Which importance score picks the best cubic operators

Example 1: methanesulfenic acid, in STO-3G

Methanesulfenic acid (CH₄OS, SMILES CSO). Its nuclei are fixed at these points, in Å:
C 0.005 0.432 −1.392
S 0.009 −0.604 0.099
O −0.116 0.56 1.273
H4 −0.883 1.055 −1.389
H5 −0.017 −0.254 −2.232
H6 0.905 1.039 −1.427
H7 0.756 0.762 1.632
We keep 20 electrons in 16 localized RHF/STO-3G orbitals, and freeze 14 core electrons. Filled in Hartree–Fock: 1 = σ(C–S), 2 = σ(C–H4), 3 = σ(C–H5), 4 = σ(C–H6), 5 = s(S), 6 = p(S), 7 = σ(S–O), 8 = sp(O), 9 = p(O), 10 = σ(O–H7). Empty: 11 = σ*(C–S), 12 = σ*(C–H4), 13 = σ*(C–H5), 14 = σ*(C–H6), 15 = σ*(S–O), 16 = σ*(O–H7).

H is the Hamiltonian in these orbitals, defined by its integrals rounded to doubles, and E₀ is its lowest singlet energy, in this finite basis and not the continuum. Energies are in millihartree, measured from the Hartree–Fock energy, rounded to −506.71161 hartree. Hartree–Fock means the solution that our iterations reach, which need not be the lowest. Bounds are proved, rounding errors included, and other numbers are only computed. The bounds are rounded outwards, and the windows between them come from the printed numbers. A solve can stop short of its optimum, usually by under 0.1 millihartree, so two solves of the same program can differ slightly.

A lower bound L comes from a semidefinite program that writes H − L as a sum of squares, plus terms that vanish at this electron number and spin. The P, Q and G conditions supply the squares O†O in which O is a sum of terms a_p a_q (P), of terms a†_p a†_q (Q), or of terms a†_p a_q and a constant (G). The T2′ condition supplies (C + u)†(C + u) + (C + v)(C + v)†, whose three-body parts cancel. Here C is a sum of cubic terms a†_p a_q a_r, and u and v are sums of single annihilators. We use the doublet part of T2′, in which C has spin ½ and is a sum of terms E_pq a_r, where E_pq = a†_p↑ a_q↑ + a†_p↓ a_q↓. The dual program minimizes the energy over one- and two-electron density matrices that give the vanishing terms a zero mean and no allowed square a negative one. No real state need have these relaxed density matrices. A square's mean is a quadratic form in its coefficients, so each condition says that this form's matrix has no negative eigenvalue. To write it, we normal-order the terms with respect to Hartree–Fock, and count distinct products of spin-orbital operators as orthonormal.

An upper bound comes from a trial state, for which we try two or more choices of orbitals and starting point, suggested by a rough solve with T2′, and keep the most promising. Apart from the bound, we compute the state's second-order perturbation correction, from a random sample of its terms if there are too many to sum.

A selected-CI trial state of about 1.6 million determinants in localized orbitals gives E₀ ≤ −151.1, and second-order perturbation theory would lower its energy by less than 0.01. P, Q and G give E₀ ≥ −184.5, so the window between the bounds is 33.4 wide.

The whole T2′ matrix has rows for 16³ = 4096 index triples pqr. It gives E₀ ≥ −152.0, a window of 0.9. We now start from no triples, and add them in batches. In each round every score below proposes the remaining triples that it ranks highest, we solve with each proposal, and we keep the one that gains most. The batches' sizes are drawn at random, first as 2% to 4% of all triples and then as 45% to 90% of those that we have, and rounded to one figure. We stop once we have 97% of the whole matrix's gain, or when the next batch, before rounding, would take us past 70% of its triples. The triples pqr and prq go together, with the larger of their scores. We work out the scores with energies in hartree, and add 10⁻⁷ d_p d_q d_r to break ties. Here d_p is how far the trial state's occupation of p lies from Hartree–Fock's, and Γ_ps,qr = Σ_στ ⟨a†_pσ a†_sτ a_rτ a_qσ⟩ is the two-electron density matrix.
- median change: the median of d_p, d_q and d_r.
- integrals: the sum of (pq|sr)² over s ≠ r.
- amplitudes: the sum over s of the squared first-order amplitude (pq|sr)/(|f_p − f_q| + |f_s − f_r|), with f the diagonal of the spin-averaged Fock matrix, when q and r are occupied and p and s empty or the reverse.
- relaxed Γ: the sum of Γ_ps,qr² over s in the present relaxed density matrices, for p and s different from q and r.
- discrepancy: the sum over s of the squared difference between the present relaxed Γ_ps,qr and the trial state's.
- eigenvectors: the squared coefficient of the triple in the ten lowest eigenvectors of the whole T2′ matrix at the present relaxed density matrices, each weighted by the size of its eigenvalue, and averaged over pqr and prq.
- weighted eigenvectors: the triple's diagonal element in the whole T2′ matrix at the present relaxed density matrices, times its squared coefficient in the ten lowest eigenvectors, each weighted by the size of its eigenvalue, and averaged over pqr and prq.

In order of the orbitals, d = 0.031, 0.022, 0.022, 0.022, 0.011, 0.003, 0.037, 0.008, 0.006, 0.025, 0.042, 0.022, 0.022, 0.022, 0.051, 0.029.

Before trying a change, we find the lowest and the fifth-lowest eigenvalue of the enlarged T2′ matrix at the present relaxed density matrices, in thousandths. A negative eigenvalue is a violation, and any above −0.05 is shown as 0. For each proposal we also give its two highest triples, and its commonest patterns. A pattern such as e†ff says that p is an empty valence orbital and q and r are filled.

Round 1, with a batch of at most 100 triples.
score | highest triples | patterns | lowest eigenvalue | fifth
median change | (15,15,15) (11,15,15) | e†ee 45%, e†fe 36%, f†ee 18% | −0.7 | 0
integrals | (8,15,8) (9,15,9) | f†fe 32%, f†ff 25%, e†fe 22% | −4.6 | −1.0
amplitudes | (7,15,15) (15,7,7) | f†ee 50%, e†ff 50% | −5.0 | −1.0
relaxed Γ | (7,15,15) (15,7,7) | f†ee 54%, e†ff 46% | −7.8 | −2.0
discrepancy | (3,15,11) (11,4,3) | e†ff 49%, f†ee 40%, f†fe 10% | −8.0 | −1.7
eigenvectors | (16,16,16) (10,16,10) | f†fe 28%, f†ff 27%, e†ee 27% | −9.9 | −6.4
weighted eigenvectors | (16,10,10) (12,2,2) | e†ff 67%, f†ee 30% | −9.8 | −3.3
Gains (here and below, from the unrounded bounds), largest first: weighted eigenvectors 3.9, relaxed Γ 3.6, eigenvectors 3.2, discrepancy 2.8, amplitudes 1.9, integrals 1.4, median change 0.04.
The best proposal makes 100 triples and gives E₀ ≥ −180.6, a window of 29.5.

Round 2, with a batch of at most 70 triples.
score | highest triples | patterns | lowest eigenvalue | fifth
median change | (15,15,15) (11,15,15) | e†fe 43%, e†ee 37%, f†ee 20% | −3.1 | −2.1
integrals | (8,15,8) (9,15,9) | f†fe 40%, f†ff 27%, e†fe 20% | −4.4 | −1.9
amplitudes | (10,16,16) (5,15,15) | f†ee 70%, e†ff 30% | −4.1 | −2.4
relaxed Γ | (10,16,16) (9,15,11) | f†ee 54%, e†ff 46% | −4.8 | −2.2
discrepancy | (3,15,11) (15,4,3) | e†ff 36%, f†fe 29%, f†ee 19% | −4.2 | −0.8
eigenvectors | (16,16,10) (15,15,15) | e†ee 45%, e†fe 26%, f†ff 16% | −6.2 | −3.4
weighted eigenvectors | (10,16,16) (15,5,5) | f†ee 49%, e†ff 30% | −4.8 | −2.6
Gains, largest first: weighted eigenvectors 4.2, amplitudes 3.8, integrals 3.2, eigenvectors 3.2, relaxed Γ 2.9, discrepancy 1.3, median change 0.84.
The best proposal makes 169 triples and gives E₀ ≥ −176.5, a window of 25.4.

Round 3, with a batch of at most 100 triples.
score | highest triples | patterns | lowest eigenvalue | fifth
median change | (11,15,15) (1,15,15) | e†ee 44%, e†fe 42%, f†ee 14% | −3.9 | −2.6
integrals | (8,15,8) (9,15,9) | f†ff 28%, f†fe 28%, e†fe 22% | −4.4 | −2.6
amplitudes | (7,15,11) (6,15,15) | f†ee 53%, e†ff 47% | −5.1 | −2.3
relaxed Γ | (7,15,11) (11,6,1) | f†ee 68%, e†ff 32% | −5.3 | −2.4
discrepancy | (11,9,6) (6,9,6) | f†ff 36%, e†ff 28%, f†fe 26% | −3.9 | −1.1
eigenvectors | (14,14,4) (14,14,14) | e†ee 38%, e†fe 32%, f†ff 21% | −9.9 | −4.6
weighted eigenvectors | (16,7,7) (1,14,14) | f†ee 31%, e†ff 23%, e†ee 18% | −8.6 | −3.8
Gains, largest first: weighted eigenvectors 7.3, amplitudes 6.5, relaxed Γ 5.6, integrals 4.5, eigenvectors 4.4, discrepancy 2.0, median change 1.9.
The best proposal makes 268 triples and gives E₀ ≥ −169.2, a window of 18.1.

Round 4, with a batch of at most 100 triples.
score | highest triples | patterns | lowest eigenvalue | fifth
median change | (11,15,15) (15,15,1) | e†ee 46%, e†fe 42%, f†ee 11% | −2.4 | −1.3
integrals | (8,15,8) (9,15,9) | f†fe 30%, f†ff 27%, e†fe 22% | −3.9 | −2.5
amplitudes | (6,11,11) (9,15,15) | e†ff 58%, f†ee 42% | −2.7 | −0.9
relaxed Γ | (6,11,11) (9,16,16) | f†ee 56%, e†ff 44% | −2.8 | −1.6
discrepancy | (11,9,6) (11,9,8) | f†fe 34%, f†ff 24%, e†ff 22% | −3.2 | −1.3
eigenvectors | (2,2,2) (12,16,12) | e†ee 44%, e†fe 26%, f†ff 23% | −7.5 | −5.0
weighted eigenvectors | (11,15,11) (15,16,15) | e†ee 38%, e†ff 27%, e†fe 18% | −7.4 | −4.2
Gains, largest first: relaxed Γ 4.0, amplitudes 3.4, integrals 3.1, weighted eigenvectors 3.1, eigenvectors 2.4, discrepancy 1.8, median change 1.4.
The best proposal makes 368 triples and gives E₀ ≥ −165.2, a window of 14.1.

Round 5, with a batch of at most 200 triples.
score | highest triples | patterns | lowest eigenvalue | fifth
median change | (11,15,15) (15,15,1) | e†fe 45%, e†ee 23%, f†fe 16% | −3.9 | −2.5
integrals | (8,15,8) (9,15,9) | f†ff 39%, f†fe 29%, e†fe 18% | −6.3 | −4.4
amplitudes | (11,2,2) (11,3,3) | e†ff 67%, f†ee 33% | −1.9 | −0.9
relaxed Γ | (14,7,6) (9,16,15) | e†ff 53%, f†ee 35% | −2.2 | −1.2
discrepancy | (7,9,7) (6,9,6) | f†fe 29%, f†ff 24%, f†ee 22% | −4.5 | −2.5
eigenvectors | (2,2,2) (1,1,1) | e†fe 32%, e†ee 27%, f†fe 25% | −8.5 | −6.7
weighted eigenvectors | (15,16,15) (11,14,11) | e†fe 26%, e†ee 24%, f†ff 17% | −8.6 | −6.5
Gains, largest first: integrals 5.2, weighted eigenvectors 4.3, eigenvectors 4.2, discrepancy 3.6, relaxed Γ 2.6, median change 2.5, amplitudes 2.1.
The best proposal makes 568 triples and gives E₀ ≥ −160.0, a window of 8.9.

Round 6, with a batch of at most 400 triples.
score | highest triples | patterns | lowest eigenvalue | fifth
median change | (11,15,15) (16,15,15) | f†fe 32%, e†fe 30%, f†ff 12% | −3.3 | −2.1
integrals | (11,11,5) (10,10,5) | f†fe 33%, f†ff 31%, e†fe 29% | −3.4 | −2.2
amplitudes | (11,2,2) (11,3,3) | e†ff 68%, f†ee 32% | −1.9 | −1.1
relaxed Γ | (4,15,14) (7,15,14) | e†ff 53%, f†ee 32% | −2.4 | −1.4
discrepancy | (14,7,6) (13,7,6) | e†ff 39%, f†ee 35%, f†ff 13% | −6.1 | −1.6
eigenvectors | (15,11,1) (16,16,14) | e†fe 36%, f†fe 27%, e†ee 24% | −8.7 | −3.9
weighted eigenvectors | (16,16,14) (16,16,12) | e†fe 35%, e†ee 21%, e†ff 20% | −9.0 | −4.2
Gains, largest first: relaxed Γ 3.8, weighted eigenvectors 3.7, integrals 3.5, amplitudes 3.1, median change 2.8, discrepancy 2.7, eigenvectors 2.6.
The best proposal makes 968 triples and gives E₀ ≥ −156.3, a window of 5.2.

Round 7, with a batch of at most 700 triples.
score | highest triples | patterns | lowest eigenvalue | fifth
median change | (11,15,15) (16,15,15) | f†fe 35%, e†fe 33%, f†ff 12% | −3.6 | −2.6
integrals | (11,11,5) (10,10,5) | f†fe 35%, f†ff 30%, e†fe 27% | −6.4 | −3.9
amplitudes | (11,8,8) (13,6,3) | e†ff 33%, e†fe 22%, f†fe 14% | −2.8 | −1.6
relaxed Γ | (10,16,12) (12,10,2) | e†ff 27%, f†fe 24%, e†fe 21% | −3.4 | −1.9
discrepancy | (7,9,7) (10,10,9) | f†fe 25%, f†ff 23%, e†fe 17% | −7.2 | −3.7
eigenvectors | (16,16,13) (16,16,14) | f†fe 36%, e†fe 27%, f†ff 22% | −7.7 | −4.5
weighted eigenvectors | (16,16,13) (16,16,14) | e†fe 30%, f†fe 26%, f†ff 22% | −7.8 | −4.4
Gains, largest first: integrals 3.3, weighted eigenvectors 3.0, eigenvectors 2.9, relaxed Γ 2.7, median change 1.8, discrepancy 1.8, amplitudes 1.4.
The best proposal makes 1668 triples and gives E₀ ≥ −153.0, a window of 1.9.

So 41% of the triples gain 31.5 of the possible 32.5, or 97%.

Example 2: methanesulfenic acid with its C–S–O angle at 95°, in 6-31G

The definitions and methods carry over from above, with every symbol now referring to this example.

Methanesulfenic acid (CH₄OS, SMILES CSO), with its C–S–O angle set to 95°. Its nuclei are fixed at these points, in Å:
C 0.025 0.128 −1.413
S 0.003 −0.595 0.252
O −0.128 0.858 1.039
H4 −0.859 0.744 −1.545
H5 0.009 −0.709 −2.103
H6 0.929 0.713 −1.554
H7 0.74 1.149 1.342
We keep 20 electrons in 32 localized RHF/6-31G orbitals, and freeze 14 core electrons. Filled in Hartree–Fock: 1 = σ(C–S), 2 = σ(C–H4), 3 = σ(C–H5), 4 = σ(C–H6), 5 = sp(S), 6 = p(S), 7 = σ(S–O), 8 = sp(O), 9 = p(O), 10 = σ(O–H7). Empty: 11 = σ*(C–S), 12 = σ*(C–H4), 13 = σ*(C–H5), 14 = σ*(C–H6), 15 = σ*(S–O), 16 = σ*(O–H7). Outer (empty, and beyond the valence shells): 17–20 = s, px, py, pz on C; 21–24 = s, px, py, pz on S; 25–28 = s, px, py, pz on O; 29 = s on H4; 30 = s on H5; 31 = s on H6; 32 = s on H7.

Energies are in millihartree, measured from the Hartree–Fock energy, rounded to −512.43745 hartree.

A selected-CI trial state of about 500,000 determinants in localized orbitals gives E₀ ≤ −295.0, and second-order perturbation theory would lower its energy by 6.5. P, Q and G give E₀ ≥ −387.7, so the window between the bounds is 92.7 wide.

The whole T2′ matrix has rows for 32³ = 32768 index triples pqr. It gives E₀ ≥ −304.2, a window of 9.2. We now start from no triples, and add them in batches.
- least change: the least of d_p, d_q and d_r.
- occupied annihilators: how many of q and r are occupied in Hartree–Fock.
- exchange: the exchange integral (pq|qp) times d_r.
- random: a random number.

In order of the orbitals, d = 0.035, 0.027, 0.027, 0.027, 0.020, 0.017, 0.039, 0.018, 0.022, 0.026, 0.039, 0.021, 0.022, 0.021, 0.045, 0.024, 0.002, 0.005, 0.004, 0.004, 0.007, 0.010, 0.004, 0.003, 0.007, 0.009, 0.008, 0.014, 0.002, 0.002, 0.003, 0.002.

A pattern such as e†ff says that p is an empty valence orbital and q and r are filled, and o is outer.

Round 1, with a batch of at most 700 triples.
score | highest triples | patterns | lowest eigenvalue | fifth
least change | (15,15,15) (11,15,15) | f†ff 31%, f†fe 29%, e†ff 14% | −4.3 | −2.7
occupied annihilators | (15,7,7) (15,7,1) | f†ff 60%, e†ff 40% | −2.0 | −0.3
exchange | (8,15,8) (10,15,10) | f†ff 25%, o†fo 21%, f†fe 16% | −3.4 | −1.6
relaxed Γ | (1,11,11) (7,15,15) | e†ff 26%, f†eo 24%, o†ff 20% | −14.5 | −7.1
discrepancy | (6,9,6) (8,9,8) | e†ff 29%, f†ff 26%, f†fe 25% | −14.5 | −7.0
random | (27,30,22) (27,26,11) | o†fo 15%, o†oo 12% | 0 | 0
Gains (here and below, from the unrounded bounds), largest first: relaxed Γ 11.8, discrepancy 5.4, exchange 0.62, least change 0.25, occupied annihilators 0.03, random 0.00.
The best proposal makes 700 triples and gives E₀ ≥ −375.9, a window of 80.9.

Round 2, with a batch of at most 400 triples.
score | highest triples | patterns | lowest eigenvalue | fifth
least change | (15,15,15) (11,15,15) | f†ff 39%, f†fe 36%, e†fe 12% | −13.5 | −6.0
occupied annihilators | (11,7,7) (7,7,7) | f†ff 68%, e†ff 31% | −5.1 | −3.5
exchange | (8,15,8) (10,15,10) | f†ff 33%, f†fe 22%, e†fe 15% | −13.5 | −6.5
relaxed Γ | (11,9,6) (26,6,1) | o†ff 28%, e†ff 27%, f†eo 21% | −4.7 | −3.6
discrepancy | (6,9,6) (8,9,8) | f†ff 42%, f†fe 41%, e†ff 12% | −12.5 | −6.7
random | (15,12,11) (20,23,10) | o†oo 13%, o†fo 13%, o†eo 13% | −3.6 | −1.3
Gains, largest first: exchange 11.5, discrepancy 11.2, relaxed Γ 10.2, least change 7.1, occupied annihilators 4.4, random 1.5.
The best proposal makes 1099 triples and gives E₀ ≥ −364.4, a window of 69.4.

Round 3, with a batch of at most 600 triples.
score | highest triples | patterns | lowest eigenvalue | fifth
least change | (11,15,15) (15,11,11) | f†fe 37%, f†ff 27%, e†fe 17% | −4.8 | −2.0
occupied annihilators | (11,7,7) (1,7,7) | f†ff 68%, e†ff 31% | −3.1 | −2.0
exchange | (7,7,5) (3,14,3) | o†fo 38%, o†eo 20%, e†fe 12% | −4.7 | −2.7
relaxed Γ | (7,11,11) (26,6,1) | o†ff 30%, f†eo 27%, e†ff 22% | −4.4 | −3.8
discrepancy | (6,9,6) (5,9,5) | e†ff 27%, f†fe 19%, o†ff 18% | −5.3 | −3.3
random | (30,30,26) (4,20,11) | o†fo 16%, o†eo 13%, o†oo 12% | −1.3 | −0.7
Gains, largest first: relaxed Γ 15.2, discrepancy 10.2, exchange 6.8, occupied annihilators 4.5, least change 3.7, random 1.9.
The best proposal makes 1699 triples and gives E₀ ≥ −349.2, a window of 54.2.

Round 4, with a batch of at most 1000 triples.
score | highest triples | patterns | lowest eigenvalue | fifth
least change | (11,15,15) (15,11,11) | f†fe 33%, f†ff 25%, e†fe 21% | −4.2 | −2.5
occupied annihilators | (1,7,7) (7,1,1) | f†ff 72%, e†ff 24% | −4.3 | −2.6
exchange | (7,7,5) (3,14,3) | o†fo 27%, o†eo 14%, f†fo 12% | −6.3 | −3.6
relaxed Γ | (26,7,7) (7,26,26) | o†ff 37%, f†eo 23%, f†oo 17% | −3.6 | −2.5
discrepancy | (6,9,6) (5,9,5) | o†ff 30%, f†fe 21%, f†fo 15% | −6.0 | −3.6
random | (23,30,6) (26,17,17) | o†fo 16%, o†oo 14%, f†fo 10% | −1.3 | −0.9
Gains, largest first: relaxed Γ 11.9, exchange 9.8, discrepancy 9.5, occupied annihilators 5.0, least change 4.1, random 2.5.
The best proposal makes 2699 triples and gives E₀ ≥ −337.3, a window of 42.3.

Round 5, with a batch of at most 2000 triples.
score | highest triples | patterns | lowest eigenvalue | fifth
least change | (11,15,15) (15,11,11) | f†fe 34%, e†fe 25%, f†ff 21% | −4.8 | −3.7
occupied annihilators | (1,7,7) (7,1,1) | o†ff 46%, f†ff 44% | −7.0 | −3.8
exchange | (7,7,5) (3,14,3) | o†fo 17%, f†fo 16%, o†oo 13% | −7.6 | −3.8
relaxed Γ | (23,10,1) (23,10,5) | f†oo 28%, o†ff 28%, f†eo 22% | −3.4 | −2.2
discrepancy | (6,9,6) (5,9,5) | o†ff 26%, f†fe 20%, f†fo 19% | −7.3 | −3.6
random | (21,30,22) (8,7,3) | o†fo 17%, o†oo 13%, f†fo 12% | −3.3 | −1.4
Gains, largest first: exchange 13.0, discrepancy 9.1, occupied annihilators 8.2, relaxed Γ 7.9, least change 6.3, random 3.9.
The best proposal makes 4698 triples and gives E₀ ≥ −324.4, a window of 29.4.

Round 6, with a batch of at most 4000 triples.
score | highest triples | patterns | lowest eigenvalue | fifth
least change | (11,15,15) (15,11,11) | f†fe 23%, f†ff 19%, e†fe 13% | −4.5 | −3.6
occupied annihilators | (1,7,7) (7,1,1) | f†fe 22%, o†ff 22%, f†ff 19% | −4.7 | −3.2
exchange | (9,25,15) (25,15,9) | f†fo 13%, o†fe 13%, o†fo 12% | −3.6 | −2.9
relaxed Γ | (14,7,2) (27,8,1) | f†oo 34%, f†eo 23%, o†ff 20% | −3.0 | −2.2
discrepancy | (9,11,5) (9,11,6) | f†oo 28%, o†ff 20%, f†eo 16% | −3.3 | −2.5
random | (24,23,1) (12,22,16) | o†fo 18%, o†oo 13%, f†fo 10% | −1.6 | −1.4
Gains, largest first: exchange 11.5, relaxed Γ 10.3, occupied annihilators 8.8, discrepancy 7.6, least change 7.0, random 4.3.
The best proposal makes 8697 triples and gives E₀ ≥ −312.9, a window of 17.9.

Round 7, with a batch of at most 5000 triples.
score | highest triples | patterns | lowest eigenvalue | fifth
least change | (7,11,1) (1,7,7) | f†fo 13%, f†fe 12%, f†ff 10% | −2.0 | −1.5
occupied annihilators | (1,7,7) (7,1,1) | f†fo 22%, e†fo 16%, o†ff 14% | −2.0 | −1.5
exchange | (11,19,1) (11,24,9) | o†fo 18%, o†eo 13%, f†fo 10% | −1.9 | −1.3
relaxed Γ | (13,7,7) (23,10,1) | f†oo 40%, f†eo 23%, o†ff 14% | −1.8 | −1.3
discrepancy | (9,11,5) (9,11,6) | f†oo 34%, f†eo 19%, o†ff 14% | −1.7 | −1.3
random | (13,28,26) (16,21,11) | o†fo 17%, o†oo 16%, o†eo 11% | −0.8 | −0.6
Gains, largest first: relaxed Γ 6.0, occupied annihilators 5.1, discrepancy 5.0, exchange 4.5, least change 3.6, random 2.4.
The best proposal makes 13697 triples and gives E₀ ≥ −306.8, a window of 11.8.

Round 8, with a batch of at most 8000 triples.
score | highest triples | patterns | lowest eigenvalue | fifth
least change | (3,7,7) (7,3,1) | o†fo 16%, f†fo 15%, o†eo 10% | −1.2 | −1.0
occupied annihilators | (3,7,7) (4,7,7) | f†fo 27%, o†fo 26%, e†fo 17% | −1.3 | −1.0
exchange | (11,24,9) (10,27,4) | o†fo 26%, o†eo 17%, o†oo 11% | −1.0 | −0.9
relaxed Γ | (26,15,5) (14,15,5) | f†fo 20%, o†fo 20%, o†fe 11% | −1.4 | −1.1
discrepancy | (3,15,8) (9,13,6) | f†fo 25%, o†fo 23%, o†fe 11% | −1.3 | −1.1
random | (30,19,2) (21,20,1) | o†fo 23%, o†oo 18%, o†eo 13% | −0.8 | −0.6
Gains, largest first: relaxed Γ 2.2, exchange 2.1, discrepancy 2.0, least change 1.8, occupied annihilators 1.8, random 1.5.
The best proposal makes 21697 triples and gives E₀ ≥ −304.6, a window of 9.6.

So 66% of the triples gain 83.1 of the possible 83.5, or 100%.